The best order of 5 unequal ions on a ring

5 classical particles move on a circle of radius 1: 3 of kind A (charge q = 1), 1 of kind B (charge q = 3) and 1 of kind C (charge q = 4). A pair at chord distance r adds qq′/r. Find the order in the ground state, and enclose its energy E₀.

Bounds, including the cost of other orders, are rounded outwards (lower ones down, upper ones up), and the closest rival's energy down and its slack up. Percentages come from the printed bounds.

Clusters first. Each pair is best off diametrically opposite, which gives AA 3 × 0.5, AB 3 × 1.5, AC 3 × 2, BC 1 × 6. So E₀ ≥ 18. The sum of a triple's three such pair energies has the minimum (certified as below) AAA 1.732 (×1), AAB 3.954 (×3), AAC 5.032 (×3), ABC 10.611 (×3). Each pair lies in 3 triples, and dividing the total by 3 gives E₀ ≥ 20.17. The 5 clusters of 4, divided by 3, give 21.89.

In a fixed cyclic order a pair's angle θ stays between 0 and 2π, and with r = 2 sin(θ/2) its energy has a second derivative of at least (1/8)qq′. Under shifts δ with Σqδ = 0, the pairs' Taylor terms ½ × (1/8)qq′(δ − δ′)² add up to (5/8)Σqδ², as Σq = 10. So trial angles with net torques G (per radian) bound their whole order by E ≥ E_trial − Σ (2/5)G²/q. Take AABAC at 0, 50, 120, 195, 280 degrees. For each later particle, a row gives the distance, the pair energy and the torque on that particle, each calculated from the angles.
A₁ | 0.845, 1.1831, 1.269 | 1.732, 1.7321, 0.5 | 1.983, 0.5043, −0.033 | 1.286, 3.1114, −1.854
A₂ | 1.147, 2.6152, 1.867 | 1.907, 0.5243, 0.083 | 1.813, 2.2068, −0.515
B₃ | 1.218, 2.464, 1.606 | 1.97, 6.0926, 0.537
A₄ | 1.351, 2.9604, 1.615
particle | G | slack
A₁ | 0.118 | 0.0056
A₂ | −0.166 | 0.011
B₃ | 0.224 | 0.0067
A₄ | 0.041 | 0.00067
C₅ | −0.217 | 0.0047
The rows' pair energies sum to 6.5309 + 5.3463 + 8.5566 + 2.9604. The minimum for AABAC is therefore in [23.365, 23.395].

trial for AABAC | lower | upper | gap/E₀
equal spacing | 22.1 | 23.9 | 7.7%
equilibrium rounded to 5° | 23.365 | 23.395 | 0.13%
equilibrium rounded to 1° | 23.3869 | 23.3883 | 0.0060%
equilibrium rounded to 0.1° | 23.387956 | 23.387967 | 4.7×10⁻⁵%
Measured from the final upper bound, the cluster bounds leave 23%, 14% and 6.4%.

The closest rival, AAABC, taken at 0, 48, 95, 166, 279, has the torques 0.019, −0.059, −0.023, 0.048, 0.015, so it can't go below its energy less its slack, 23.497 − 0.003 = 23.494. Certifying all 2 orders (up to rotation and reflection) at their equilibria, in interval arithmetic, took under 0.01 s.
rank | order | spacings, each to the nearest degree | E, at least
1 | AABAC | 49, 72, 74, 83, 81 | 23.387964
2 | AAABC | 48, 47, 72, 113, 81 | 23.497
The first equilibrium's energy is at most 23.387965. So 23.387964 ≤ E₀ ≤ 23.387965, and the ground state is AABAC. Any inequivalent order costs at least 0.10 more, about 0.43% of E₀.